Free energy of the hard-core lattice gas on the hexagonal close-packed lattice with two types of bond

The infinite hexagonal close-packed lattice has sites A and B in each cell (x,y,z). With a bare letter meaning cell 0, the bonds of type 1 are the translates of A–B, A–B(1,0,0), A–B(0,1,0), A–B(0,0,−1), A–B(1,0,−1) and A–B(0,1,−1); those of type 2 are the translates of A–A(1,0,0), A–A(0,1,0), A–A(1,−1,0), B–B(1,0,0), B–B(0,1,0) and B–B(1,−1,0). Each site holds n = 0 or 1 particles. The Boltzmann weight has a factor (1 − nᵢnⱼ) for each bond of type 1, (2/5)^(nᵢnⱼ) for each bond of type 2 and (1/2)^nᵢ for each site. Z sums these weights on a box of N sites with free boundaries. Bound p = lim (ln Z)/N, which is −βf per site.

Bounds are rounded outwards (lower ones down, upper ones up), and the gaps between them come from the printed numbers.

Give the states 0, 1 independent probabilities (1, 0) on A; (5/6, 1/6) on B, which breaks no exclusion. By Gibbs–Bogoliubov, p is at least any state's entropy plus its mean log weight, here 0.2253 + (1/24) ln(2/5) + (1/12) ln(1/2), so p ≥ 0.1293.

Order the sites by z, then y, then x, then letter, and write the weight as a product of one factor W per site, which depends on that site and on a few earlier ones, its shield. Summing over the last site turns its W into a number R(shield), and so on backwards, so each site multiplies Z by between min R and max R. Moving a positive factor from some sites in one W to their translates in another leaves p unchanged, and can make R more even. Each site is numbered 0, and its shield 1, 2, … is the first k of its list.
A: A(−1,0,0), A(1,−1,0), A(0,−1,0), B(0,1,−1), B(1,0,−1), B(0,0,−1), B(1,−1,0), B(1,1,−1), B(−1,0,0), B(2,−1,0), B(0,2,−1), B(−1,2,−1), A(2,−1,0), B(0,−1,0)
B: A, B(−1,0,0), A(−1,0,0), B(1,−1,0), B(0,−1,0), A(0,−1,0), B(2,−1,0), A(1,−1,0), B(0,1,−1), B(−1,1,−1), B(−1,2,−1), B(−2,0,0), B(1,1,−1), B(−1,−1,0)
States that break an exclusion within the shield cannot occur, and are left out.

With nothing moved, only the sites that interact with site 0 matter.
A: With the exclusion already obeyed on 2–5, 1–6 and 3–6, W = (1 − n₀n₄)(1 − n₀n₅)(1 − n₀n₆) · (2/5)^(n₀n₁ + n₀n₂ + n₀n₃) · (1/2)^n₀, so R(000000) = 1 + 1/2 = 3/2, R(001000) = R(010000) = R(100000) = 1 + 1/5 = 6/5, R(011000) = R(101000) = R(110000) = 1 + 2/25 = 27/25, R(111000) = 1 + 4/125 = 129/125, and otherwise R = 1.
B: With the exclusion already obeyed on 2–3, 4–6 and 5–6, W = (1 − n₀n₁)(1 − n₀n₃)(1 − n₀n₆) · (2/5)^(n₀n₂ + n₀n₄ + n₀n₅) · (1/2)^n₀, so R(000000) = 1 + 1/2 = 3/2, R(000010) = R(000100) = R(010000) = 1 + 1/5 = 6/5, R(000110) = R(010010) = R(010100) = 1 + 2/25 = 27/25, R(010110) = 1 + 4/125 = 129/125, and otherwise R = 1.
Hence 1 × 1 ≤ e^(2p) ≤ 3/2 × 3/2, and 0.000 ≤ p ≤ 0.406.

At k = 6, move factors from 5 of A to 0 of B; 1 of B to 0 of A; 3 of B to 0 of A; 6 of B to 0 of A and 5 of B to 0 of B.
A: With the exclusion already obeyed on 2–5, 1–6 and 3–6, W = (1 − n₀n₄)(1 − n₀n₅)(1 − n₀n₆) · (2/5)^(n₀n₁ + n₀n₂ + n₀n₃) · (1/2)^n₀ · (4/3)^n₅ · (13/14)^n₀ · (14/15)^n₀ · (5/6)^n₀, so R(000000) = 1 + 0.361 = 1.361, R(000010) = R(000011) = R(000110) = R(000111) = R(001010) = R(001110) = R(100010) = R(100110) = R(101010) = R(101110) = 1.333, R(001000) = R(010000) = R(100000) = 1 + 0.144 = 1.144, R(011000) = R(101000) = R(110000) = 1 + 0.058 = 1.058, R(111000) = 1 + 0.023 = 1.023, and otherwise R = 1.000.
B: With the exclusion already obeyed on 2–3, 4–6 and 5–6, W = (1 − n₀n₁)(1 − n₀n₃)(1 − n₀n₆) · (2/5)^(n₀n₂ + n₀n₄ + n₀n₅) · (1/2)^n₀ · (3/4)^n₀ · (14/13)^n₁ · (15/14)^n₃ · (6/5)^n₆ · (6/7)^(n₀ − n₅). The 30 sums run from R(010100) = 1 + 9/175 = 184/175 to R(101001) = 18/13.
Hence, rounding outwards, 1.000 × 184/175 ≤ e^(2p) ≤ 1.362 × 18/13, and 0.025 ≤ p ≤ 0.318.

Next, arbitrary moved factors are optimized for each side separately, the lower one by a local search. The upper bound is then the Markov entropy decomposition, which replaces the entropy per site by that of a site given its shield. Gaps are relative to Δ ≈ 0.202, the midpoint of the best bounds.
k | shield states | p ≥ | p ≤ | gap/Δ | time
6 | 60 | 0.192 | 0.227 | 17% | 0.3 s
7 | 102 | 0.192 | 0.227 | 17% | 0.4 s
8 | 162 | 0.193 | 0.220 | 13% | 0.6 s
9 | 253 | 0.193 | 0.216 | 11% | 0.7 s
10 | 435 | 0.193 | 0.213 | 9.9% | 1 s
11 | 870 | 0.194 | 0.213 | 9.4% | 2 s
12 | 1,740 | 0.194 | 0.210 | 7.9% | 4 s
13 | 3,064 | 0.194 | 0.210 | 7.9% | 10 s
14 | 5,744 | 0.194 | 0.209 | 7.4% | 27 s

The Bethe approximation, 0.2067, is not excluded by the bounds. At k = 10, the upper bound is 0.406 with nothing moved, 0.264 with one-site factors, 0.214 with pairs and 0.213 with triples, as with all factors.

The local distribution that attains the k = 14 upper bound has, uncertified, ⟨nᵢnⱼ⟩ = 0.005 on type 2 and ⟨nᵢ⟩ = 0.116, against 0.014 and 0.083 in the product state. With the weight (1/2)^(nᵢ) changed to w^(nᵢ), w = 3/8 gives p ≤ 0.177 and w = 2/3 gives p ≤ 0.244. As p is convex in ln w, with slope ⟨nᵢ⟩, chords to p ≥ 0.194 prove 0.05 ≤ ⟨nᵢ⟩ ≤ 0.18, averaged over sites.